Temple and Schur bounds for Mn₄ as a triangle with a dangling site

Sites 1, 3, 4 are Mn³⁺ (s = 2); site 2 is Mn⁴⁺ (s = 3/2). H = Σ J Sᵢ·Sⱼ over 4 bonds (model values, cm⁻¹):
J = 40 on 1–2, 2–3
J = −8 on 3–4
J = −7 on 1–3
Bound E(S), the lowest energy of total spin S, and find the ground state's spin.

Bounds are rounded outwards (lower ones down, upper ones up), and the squared elements w and the terms of Schur's sum are rounded up. Errors and differences come from the printed numbers.

With S(…) summing spins, H is H₀ = −7 S₁·S₃ + 40 S(1,3)·S₂ plus V = −8 S₃·S₄. If S(1,3) and S(1,2,3) have spins a and b, H₀ has Kambe's levels ε = −23.5 a(a+1) + 20 b(b+1) − 33. Also −8 S₃·S₄ ≥ −8×2×2 = −32.

By Weyl, a sector's nth level is at least its nth ε − 32; ρ is this bound for n = 2. Its first Kambe state has ⟨H⟩ = η ≥ E, where each bond of V adds J × projection factors × the dot product of the groups it joins. V's squared elements w to other states follow from 6j symbols, and only nonzero ones are listed. Temple gives E ≥ η − Σw/(ρ − η) if η < ρ. The Schur complement gives E ≥ L if L < ρ and Σ w/(ε − 32 − L) ≤ η − L.

S = 9/2, 10 multiplets: (a, b) = (4, 5/2) at ε = −328, (4, 7/2) at −188, (3, 5/2) at −140, (4, 9/2) at −8, …
  η = −328 − 8×(5/7)×5 = −2496/7, between −356.5715 and −356.5714, and ρ = −220.
  To (4, 7/2) at −188: w = 8²×495/392 < 80.82
  To (3, 5/2) at −140: w = 8²×135/343 < 25.19
  To (3, 7/2) at 0: w = 8²×33/2744 < 0.7697
  Temple: E ≥ −356.5715 − 106.7797/136.5714 ≥ −357.354.
  Schur: L = −357.299 works, as 80.82/137.299 + 25.19/185.299 + 0.7697/325.299 ≤ 0.5887 + 0.136 + 0.0024 = 0.7271 ≤ 0.7275.

S = 7/2, 14 multiplets: (a, b) = (4, 5/2) at ε = −328, (3, 3/2) at −240, (4, 7/2) at −188, (3, 5/2) at −140, …
  η = −328 − 8×(5/7)×(1/2) = −2316/7, between −330.85715 and −330.85714, and ρ = −272.
  To (3, 3/2) at −240: w = 8²×108/35 < 197.49
  To (4, 7/2) at −188: w = 8²×1125/784 < 91.837
  To (3, 5/2) at −140: w = 8²×27/6860 < 0.2519
  To (3, 7/2) at 0: w = 8²×75/5488 < 0.87464
  Temple: E ≥ −330.85715 − 290.45354/58.85714 ≥ −335.793.
  Schur: L = −334.806 works, as 197.49/62.806 + 91.837/114.806 + 0.2519/162.806 + 0.87464/302.806 ≤ 3.14445 + 0.79994 + 0.00155 + 0.00289 = 3.94883 ≤ 3.94885.

S = 5/2, 15 multiplets: (a, b) = (4, 5/2) at ε = −328, (3, 3/2) at −240, (4, 7/2) at −188, (2, 1/2) at −159, …
  η = −328 − 8×(5/7)×(−3) = −2176/7, between −310.85715 and −310.85714, and ρ = −272.
  To (3, 3/2) at −240: w = 8²×108/35 < 197.49
  To (4, 7/2) at −188: w = 8²×405/392 < 66.123
  To (3, 5/2) at −140: w = 8²×243/1715 < 9.0683
  To (3, 7/2) at 0: w = 8²×27/2744 < 0.62974
  Temple: E ≥ −310.85715 − 273.31104/38.85714 ≥ −317.891.
  Schur: L = −316.09 works, as 197.49/44.09 + 66.123/96.09 + 9.0683/144.09 + 0.62974/284.09 ≤ 4.47925 + 0.68814 + 0.06294 + 0.00222 = 5.23255 ≤ 5.23285.

S = 3/2, 13 multiplets: (a, b) = (4, 5/2) at ε = −328, (3, 3/2) at −240, (4, 7/2) at −188, (2, 1/2) at −159, …
  η = −328 − 8×(5/7)×(−11/2) = −2076/7, between −296.571429 and −296.571428, and ρ = −272.
  To (3, 3/2) at −240: w = 8²×9/5 = 115.2
  To (4, 7/2) at −188: w = 8²×45/98 < 29.3878
  To (3, 5/2) at −140: w = 8²×3267/6860 < 30.4794
  To (3, 7/2) at 0: w = 8²×3/686 < 0.279884
  Temple: E ≥ −296.571429 − 175.347084/24.571428 ≥ −303.708.
  Schur: L = −301.126 works, as 115.2/29.126 + 29.3878/81.126 + 30.4794/129.126 + 0.279884/269.126 ≤ 3.95523 + 0.362249 + 0.236044 + 0.00104 = 4.554563 ≤ 4.554571.

Diagonalization certifies −357.16510 ≤ E(9/2) ≤ −357.16509. Errors from that upper end, relative to η − E ≈ −356.5714 + 357.16509 = 0.59369, with Schur and Ritz keeping the lowest Kambe states exactly:
  Weyl: ≥ −360 (478%)
  Temple: ≥ −357.354 (32%)
  1 state: ≥ −357.299 (23%), ≤ −356.5714 (100%)
  2 states: ≥ −357.1707 (0.94%), ≤ −357.067 (17%)
  3 states: ≥ −357.16569 (0.10%), ≤ −357.1607 (0.74%)
  5 states: ≥ −357.16510 (<0.01%), ≤ −357.16502 (0.012%)
Second-order perturbation theory, −356.5714 − 80.82/140 − 25.19/188 − 0.7697/328 ≈ −357.285, is too low by 20% of η − E.

For other spins Weyl gives E(1/2) ≥ −360 from (4, 5/2), E(11/2) ≥ −220 from (4, 7/2), E(13/2) ≥ −40 from (4, 9/2), and no less for the rest. Schur improves that to E(1/2) ≥ −290.224. So S = 9/2 is lowest, by between −334.806 + 357.16509 = 22.35909 and −330.85714 + 357.1651 = 26.30796 cm⁻¹.